Lower bounds from spin-reflection positivity for an open chain of 12 sites in the attractive Hubbard model

The 12 sites have one orbital each, and the 11 bonds are 1–2–…–12. The Hamiltonian is H = −t Σ hᵢⱼ + Σ εᵢnᵢ + U Σ nᵢ↑nᵢ↓, where hᵢⱼ = Σσ (c†ᵢσ cⱼσ + h.c.) hops along a bond. Here t = 1 and U = −4, so energies are in units of t. The site energy εᵢ is −3 on sites 1 and 12, and 0 elsewhere.

E(N) is the lowest energy of this finite lattice model with N electrons. We certify E(6) and its even neighbours.

Bounds are rounded outwards (lower ones down, upper ones up), unless marked ≈. Differences and percentages come from the printed numbers, and errors marked < are rounded up.

Every multiplet of 6 electrons has a state with three of each spin. Its amplitudes form a 220×220 matrix W, indexed by the up and down occupations a and b. H acts as L(W) = TW + WT + D∘W, where T is the one-body operator for three spinless fermions, ∘ multiplies entries and D(a, b) = −4a·b. So D is minus a Gram matrix.

Replacing a Hermitian W by |W| can't raise that term and changes no other, so some lowest state has W₀ ⪰ 0 (Lieb). If W ≻ 0 and L(W) ⪰ eW, then E(6) tr(W₀W) = tr(W₀L(W)) ≥ e tr(W₀W). This matrix form of Barta's bound needs only 220×220 factorizations for 48,400 amplitudes. The one-electron levels are −3.33335, −3.33332, −1.90301, −1.62968, −1.21956, −0.71695, −0.16570, 0.39133, 0.91326, 1.36281, 1.70837 and 1.92580. W = 1 has L(W) = 2T − 12, so the lowest three give e ≈ 2×(−8.56968) − 12 = −29.13936. The best determinant found gives −25.61455 and a converged Lanczos vector −26.20334. Errors below are measured from the latter, as shares of the correlation energy between the two, 0.58879.

The matrix exp(−βT) is a number-projected BCS state, and multiplying its entries by exp(−gD), a Gutzwiller factor, keeps it positive. With tr W² = 1 and δ = 10⁻⁷ added to the diagonal, the largest e and the Rayleigh quotient bracket E(6) (a dash is below −100):

β | g = 0 | g = 0.05 | g = 0.1 | g = 0.2 | g = 0.3
0.3 | [−27.09, −21.9] | [−27.19, −21.7] | [−27.4, −21.4] | [−27.9, −20.9] | [−28.3, −20.4]
0.5 | [−31.8, −23.8] | [−26.92, −23.9] | [−26.86, −23.9] | [−27.3, −23.5] | [−27.9, −23.0]
0.7 | [−58, −24.5] | [−31.0, −24.9] | [−26.71, −25.0] | [−26.93, −24.9] | [−27.6, −24.4]
1.5 | [–, −24.8] | [−56, −25.45] | [−32.4, −25.84] | [−27.3, −26.03] | [−27.3, −25.74]
3 | [–, −24.5] | [−67, −25.1] | [−43, −25.64] | [−31.1, −25.99] | [−29.0, −25.83]
10 | [–, −24.2] | [−74, −24.8] | [−50, −25.28] | [−37, −25.71] | [−33.1, −25.70]

The best lower bound here, at β = 0.7 and g = 0.1, errs by 86%, and the best upper bound, at β = 1.5 and g = 0.2, by 29%. Lanczos vectors grown from W = 1 needn't be positive, so δ is tuned for their lower bounds.

steps | least eigenvalue of W | δ | E(6) ≥ | error | E(6) ≤ | error
4 | −0.04 | 0.1 | −27.20 | 169% | −24.241 | 333%
8 | −0.007 | 0.03 | −26.47 | 45% | −26.127 | 13%
12 | −0.003 | 0.03 | −26.50 | 50% | −26.181 | 3.8%
16 | −0.003 | 0.03 | −26.40 | 33% | −26.1953 | 1.4%
24 | −9×10⁻⁴ | 0.01 | −26.32 | 20% | −26.20296 | 0.065%
32 | −5×10⁻⁵ | 3×10⁻⁴ | −26.2127 | 1.6% | −26.20334 | <0.002%

After 67 Lanczos steps, W's eigenvalues begin 0.747, 0.461, 0.310, 0.227 and 0.177, and 112 of the 220 are below 10⁻⁷. With δ = 10⁻⁷ it proves −26.20335 ≤ E(6) ≤ −26.20334, in 0.08 s. Other sectors go the same way.

N | size of W | free electrons | E(N) ≥ | E(N) ≤ | E(N) − E(N − 2)
2 | 12 | −6.66670 | −10.2936 | −10.2935 | –
4 | 66 | −13.33334 | −20.5871 | −20.5870 | [−10.2936, −10.2934]
6 | 220 | −17.13936 | −26.2034 | −26.2033 | [−5.6164, −5.6162]
8 | 495 | −20.39872 | −31.6716 | −31.6715 | [−5.4683, −5.4681]
10 | 792 | −22.83784 | −36.8483 | −36.8482 | [−5.1768, −5.1766]

So at N = 6 the next pair costs 0.1479 to 0.1483 more than the last, against 0.54666 for free electrons.